Temple's inequality for a cubic potential on the line

(a) A particle on the line has H = −d²/dx² + V with V = |x|³/2 + 4x² − 2|x| (ħ²/2m = 1). E₀ is its lowest energy among odd states. Enclose E₀ from the mean and variance of H in simple states, with a proved bound on the next level.
(b) As in (a), with V = |x|³ + 4x² − 2|x|.

Bounds are rounded outwards (lower ones down, upper ones up), and energy variances are rounded up. Gaps and percentages come from the rounded numbers as printed.

(a) Writing ψ = xf(|x|) makes f a radial function in 3 dimensions, with ∇²f = f″ + 2f′/x and weight x². Below, x stands for |x|.

Let E₁ be the next level in this sector. The harmonic potential V₀ = 4x² has levels eₙ = 2(4n + 3). Since
  V − V₀ + 8/5 = x³/2 − 2x + 8/5 = (1/2)x(x − 1)² + (x − 5/4)² + 3/80 ≥ 0
min–max gives E₁ ≥ 14 − 8/5 = 62/5.

If E₁ ≥ ρ, then (H − E₀)(H − ρ) ≥ 0, so a state of mean energy η < ρ and variance σ² gives Temple's bounds η − σ²/(ρ − η) ≤ E₀ ≤ η. Take ρ = 62/5.

For f = φ = e^(−2x), (H + 4)f = (x³/2 + 4x² − 2x + 4/x)φ. Averaging over the normalized φ², ⟨xⁿ⁺¹⟩/⟨xⁿ⟩ = (n + 3)/4, so ⟨1/x²⟩ = 8, ⟨1/x⟩ = 2, ⟨x⟩ = 3/4, ⟨x²⟩ = 3/4, ⟨x³⟩ = 15/16, ⟨x⁴⟩ = 45/32, ⟨x⁵⟩ = 315/128 and ⟨x⁶⟩ = 315/64. Then
  (f, (H + 4)f) = ⟨x³/2 + 4x² − 2x + 4/x⟩ = 15/32 + 3 − 3/2 + 8 = 319/32
  ‖(H + 4)f‖² = ⟨x⁶/4 + 4x⁵ + 14x⁴ − 16x³ + 8x² + 32x − 16 + 16/x²⟩ = 315/256 + 315/32 + 315/16 − 15 + 6 + 24 − 16 + 128 = 40387/256
so η = −4 + 319/32 = 191/32 and σ² = 40387/256 − (319/32)² < 58.4. Thus E₀ ≥ 191/32 − 58.4/(62/5 − 191/32) > −3.12.

For f = (1 + 3x)φ with φ = e^(−3x), (H − 5)f = (3x⁴/2 + 25x³/2 − 2x² − 44x + 22)φ. Averaging over the normalized φ², ⟨xⁿ⁺¹⟩/⟨xⁿ⟩ = (n + 3)/6, so ⟨x⟩ = 1/2, ⟨x²⟩ = 1/3, ⟨x³⟩ = 5/18, ⟨x⁴⟩ = 5/18, ⟨x⁵⟩ = 35/108, ⟨x⁶⟩ = 35/81, ⟨x⁷⟩ = 35/54 and ⟨x⁸⟩ = 175/162. Then
  ‖f‖² = ⟨9x² + 6x + 1⟩ = 3 + 3 + 1 = 7
  (f, (H − 5)f) = ⟨9x⁵/2 + 39x⁴ + 13x³/2 − 134x² + 22x + 22⟩ = 35/24 + 65/6 + 65/36 − 134/3 + 11 + 22 = 175/72
  ‖(H − 5)f‖² = ⟨9x⁸/4 + 75x⁷/2 + 601x⁶/4 − 182x⁵ − 1030x⁴ + 726x³ + 1848x² − 1936x + 484⟩ = 175/72 + 875/36 + 21035/324 − 3185/54 − 2575/9 + 605/3 + 616 − 968 + 484 = 51991/648
so η = 5 + (175/72)/7 = 385/72 and σ² = (51991/648)/7 − (25/72)² < 11.4. Thus E₀ ≥ 385/72 − 11.4/(62/5 − 385/72) > 3.73.

So 3.73 ≤ E₀ ≤ 5.35, a gap of 32% of the height above the bottom of the well (5.04). Numerically (uncertified) E₀ ≈ 4.796. On the same scale the lower bounds −3.12 and 3.73 miss it by 157% and 21%, and the upper bounds 5.97 and 5.35 by 23% and 11%. With the numerical E₁ ≈ 12.99 for ρ, the last state would give about 3.856 (uncertified).

(b) The harmonic potential V₀ = 49x²/9 has levels eₙ = (7/3)(4n + 3). Since
  V − V₀ + 3 = x³ − 13x²/9 − 2x + 3 = x(x − 4/3)² + (11/9)(x − 17/11)² + 8/99 ≥ 0
min–max gives E₁ ≥ 49/3 − 3 = 40/3.

Take ρ = 40/3.

For f = φ = e^(−2x), (H + 4)f = (x³ + 4x² − 2x + 4/x)φ. Averaging over the normalized φ², ⟨xⁿ⁺¹⟩/⟨xⁿ⟩ = (n + 3)/4, so ⟨1/x²⟩ = 8, ⟨1/x⟩ = 2, ⟨x⟩ = 3/4, ⟨x²⟩ = 3/4, ⟨x³⟩ = 15/16, ⟨x⁴⟩ = 45/32, ⟨x⁵⟩ = 315/128 and ⟨x⁶⟩ = 315/64. Then
  (f, (H + 4)f) = ⟨x³ + 4x² − 2x + 4/x⟩ = 15/16 + 3 − 3/2 + 8 = 167/16
  ‖(H + 4)f‖² = ⟨x⁶ + 8x⁵ + 12x⁴ − 16x³ + 12x² + 32x − 16 + 16/x²⟩ = 315/64 + 315/16 + 135/8 − 15 + 9 + 24 − 16 + 128 = 10975/64
so η = −4 + 167/16 = 103/16 and σ² = 10975/64 − (167/16)² = 16011/256. Thus E₀ ≥ 103/16 − (16011/256)/(40/3 − 103/16) = −3485/1324 > −2.64.

For f = (1 + 3x)φ with φ = e^(−3x), (H − 6)f = (3x⁴ + 13x³ − 2x² − 47x + 21)φ. Averaging over the normalized φ², ⟨xⁿ⁺¹⟩/⟨xⁿ⟩ = (n + 3)/6, so ⟨x⟩ = 1/2, ⟨x²⟩ = 1/3, ⟨x³⟩ = 5/18, ⟨x⁴⟩ = 5/18, ⟨x⁵⟩ = 35/108, ⟨x⁶⟩ = 35/81, ⟨x⁷⟩ = 35/54 and ⟨x⁸⟩ = 175/162. Then
  ‖f‖² = ⟨9x² + 6x + 1⟩ = 3 + 3 + 1 = 7
  (f, (H − 6)f) = ⟨9x⁵ + 42x⁴ + 7x³ − 143x² + 16x + 21⟩ = 35/12 + 35/3 + 35/18 − 143/3 + 8 + 21 = −77/36
  ‖(H − 6)f‖² = ⟨9x⁸ + 78x⁷ + 157x⁶ − 334x⁵ − 1092x⁴ + 734x³ + 2125x² − 1974x + 441⟩ = 175/18 + 455/9 + 5495/81 − 5845/54 − 910/3 + 1835/9 + 2125/3 − 987 + 441 = 6704/81
so η = 6 + (−77/36)/7 = 205/36 and σ² = (6704/81)/7 − (11/36)² < 11.8. Thus E₀ ≥ 205/36 − 11.8/(40/3 − 205/36) > 4.14.

So 4.14 ≤ E₀ ≤ 5.70, a gap of 29% of the height above the bottom of the well (5.42). Numerically (uncertified) E₀ ≈ 5.184. On the same scale the lower bounds −2.64 and 4.14 miss it by 144% and 19%, and the upper bounds 6.44 and 5.70 by 23% and 9.5%. With the numerical E₁ ≈ 14.18 for ρ, the last state would give about 4.304 (uncertified).